Envelope bounds from Coulomb and oscillator tangents

(a) A particle in three dimensions has H = −∇² + V with V = −4/(r + 2) − 1/√(r² + 4) (ħ²/2m = 1). E(n, ℓ) is the level with n radial nodes and angular momentum ℓ. Enclose E(0, 4), E(1, 2) and E(1, 5).
(b) As in (a), with V = −4/(r + 2) − 4/√(r² + 4).
(c) As in (a), with V = −4/(r + 2) − 8/√(r² + 4).

Bounds are rounded outwards (lower ones down, upper ones up). Percentage gaps come from the rounded numbers as printed.

(a) Here V′ = 4/(r + 2)² + r/(r² + 4)^(3/2), and
  (r²V′)′ = 12r²/(r² + 4)^(5/2) + 16r/(r + 2)³ ≥ 0
  (V′/r)′ = −3r/(r² + 4)^(5/2) − 4(3r + 2)/(r²(r + 2)³) ≤ 0
So V is convex in −1/r and concave in r². It lies above each tangent A − Z/r, with levels A − Z²/(2n + 2ℓ + 2)², and below each tangent B + ω²r², with levels B + ω(4n + 2ℓ + 3).

E(0, 4). The best Coulomb contact solves r³V′ = 50, near r = 12.7. At r = 13, Z = r²V′ = 676/225 + 2197√173/29929 and A = V + rV′ = −8/225 − 4√173/29929, so E ≥ −8/225 − 4√173/29929 − (338/1125 + 2197√173/299290)² > −0.195. For the oscillator r³V′ = 121/2 near 14.8. At r = 15, ω² = V′/(2r) = 2/4335 + √229/104882 and B = V − rV′/2 = −98/289 − 683√229/104882, so E ≤ −98/289 − 683√229/104882 + 11√(2/4335 + √229/104882) < −0.166.

E(1, 2). The best Coulomb contact solves r³V′ = 32, near r = 8.90. At r = 9, Z = r²V′ = 324/121 + 729√85/7225 and A = V + rV′ = −8/121 − 4√85/7225, so E ≥ −8/121 − 4√85/7225 − (81/242 + 729√85/57800)² > −0.275. For the oscillator r³V′ = 121/2 near 14.8. At r = 15, ω² = V′/(2r) = 2/4335 + √229/104882 and B = V − rV′/2 = −98/289 − 683√229/104882, so E ≤ −98/289 − 683√229/104882 + 11√(2/4335 + √229/104882) < −0.166.

E(1, 5). The best Coulomb contact solves r³V′ = 98, near r = 22.5. At r = 22, Z = r²V′ = 121/36 + 1331√122/14884 and A = V + rV′ = −1/72 − √122/29768, so E ≥ −1/72 − √122/29768 − (121/504 + 1331√122/208376)² > −0.111. For the oscillator r³V′ = 289/2 near 31.9. At r = 32, ω² = V′/(2r) = 1/18496 + √257/1056784 and B = V − rV′/2 = −50/289 − 385√257/132098, so E ≤ −50/289 − 385√257/132098 + 17√(1/18496 + √257/1056784) < −0.078.

The bounds, and their gap as a share of the state's kinetic energy, are
level | lower | upper | numerical (uncertified) | kinetic energy (uncertified) | gap
E(0, 4) | −0.195 | −0.166 | −0.1914 | 0.151 | 19%
E(1, 2) | −0.275 | −0.166 | −0.2489 | 0.174 | 63%
E(1, 5) | −0.111 | −0.078 | −0.1077 | 0.0923 | 36%

(b) Here V′ = 4/(r + 2)² + 4r/(r² + 4)^(3/2), and
  (r²V′)′ = 48r²/(r² + 4)^(5/2) + 16r/(r + 2)³ ≥ 0
  (V′/r)′ = −12r/(r² + 4)^(5/2) − 4(3r + 2)/(r²(r + 2)³) ≤ 0
So V is convex in −1/r and concave in r².

E(0, 4). The best Coulomb contact solves r³V′ = 50, near r = 8.04. At r = 8, Z = r²V′ = 64/25 + 256√17/289 and A = V + rV′ = −2/25 − 2√17/289, so E ≥ −2/25 − 2√17/289 − (32/125 + 128√17/1445)² > −0.495. For the oscillator r³V′ = 121/2 near 9.37. At r = 9, ω² = V′/(2r) = 2/1089 + 2√85/7225 and B = V − rV′/2 = −62/121 − 502√85/7225, so E ≤ −62/121 − 502√85/7225 + 11√(2/1089 + 2√85/7225) < −0.424.

E(1, 2). The best Coulomb contact solves r³V′ = 32, near r = 5.74. At r = 6, Z = r²V′ = 9/4 + 27√10/25 and A = V + rV′ = −1/8 − √10/50, so E ≥ −1/8 − √10/50 − (9/32 + 27√10/200)² > −0.690. For the oscillator r³V′ = 121/2 near 9.37. At r = 9, ω² = V′/(2r) = 2/1089 + 2√85/7225 and B = V − rV′/2 = −62/121 − 502√85/7225, so E ≤ −62/121 − 502√85/7225 + 11√(2/1089 + 2√85/7225) < −0.424.

E(1, 5). The best Coulomb contact solves r³V′ = 98, near r = 14.1. At r = 14, Z = r²V′ = 49/16 + 343√2/125 and A = V + rV′ = −1/32 − √2/250, so E ≥ −1/32 − √2/250 − (7/32 + 49√2/250)² > −0.283. For the oscillator r³V′ = 289/2 near 19.9. At r = 20, ω² = V′/(2r) = 1/4840 + √101/40804 and B = V − rV′/2 = −32/121 − 302√101/10201, so E ≤ −32/121 − 302√101/10201 + 17√(1/4840 + √101/40804) < −0.200.

The bounds, and their gap as a share of the state's kinetic energy, are
level | lower | upper | numerical (uncertified) | kinetic energy (uncertified) | gap
E(0, 4) | −0.495 | −0.424 | −0.4842 | 0.372 | 19%
E(1, 2) | −0.690 | −0.424 | −0.6114 | 0.403 | 66%
E(1, 5) | −0.283 | −0.200 | −0.2742 | 0.232 | 36%

(c) Here V′ = 4/(r + 2)² + 8r/(r² + 4)^(3/2), and
  (r²V′)′ = 96r²/(r² + 4)^(5/2) + 16r/(r + 2)³ ≥ 0
  (V′/r)′ = −24r/(r² + 4)^(5/2) − 4(3r + 2)/(r²(r + 2)³) ≤ 0
So V is convex in −1/r and concave in r².

E(0, 4). The best Coulomb contact solves r³V′ = 50, near r = 5.63. At r = 6, Z = r²V′ = 9/4 + 54√10/25 and A = V + rV′ = −1/8 − √10/25, so E ≥ −1/8 − √10/25 − (9/40 + 27√10/125)² > −1.077. For the oscillator r³V′ = 121/2 near 6.49. At r = 7, ω² = V′/(2r) = 2/567 + 4√53/2809 and B = V − rV′/2 = −50/81 − 620√53/2809, so E ≤ −50/81 − 620√53/2809 + 11√(2/567 + 4√53/2809) < −0.927.

E(1, 2). The best Coulomb contact solves r³V′ = 32, near r = 4.16. At r = 4, Z = r²V′ = 16/9 + 64√5/25 and A = V + rV′ = −2/9 − 4√5/25, so E ≥ −2/9 − 4√5/25 − (2/9 + 8√5/25)² > −1.460. For the oscillator r³V′ = 121/2 near 6.49. At r = 7, ω² = V′/(2r) = 2/567 + 4√53/2809 and B = V − rV′/2 = −50/81 − 620√53/2809, so E ≤ −50/81 − 620√53/2809 + 11√(2/567 + 4√53/2809) < −0.927.

E(1, 5). The best Coulomb contact solves r³V′ = 98, near r = 9.57. At r = 10, Z = r²V′ = 25/9 + 250√26/169 and A = V + rV′ = −1/18 − √26/169, so E ≥ −1/18 − √26/169 − (25/126 + 125√26/1183)² > −0.630. For the oscillator r³V′ = 289/2 near 13.4. At r = 13, ω² = V′/(2r) = 2/2925 + 4√173/29929 and B = V − rV′/2 = −86/225 − 2060√173/29929, so E ≤ −86/225 − 2060√173/29929 + 17√(2/2925 + 4√173/29929) < −0.447.

The bounds, and their gap as a share of the state's kinetic energy, are
level | lower | upper | numerical (uncertified) | kinetic energy (uncertified) | gap
E(0, 4) | −1.077 | −0.927 | −1.0456 | 0.750 | 20%
E(1, 2) | −1.460 | −0.927 | −1.2644 | 0.758 | 70%
E(1, 5) | −0.630 | −0.447 | −0.6044 | 0.494 | 37%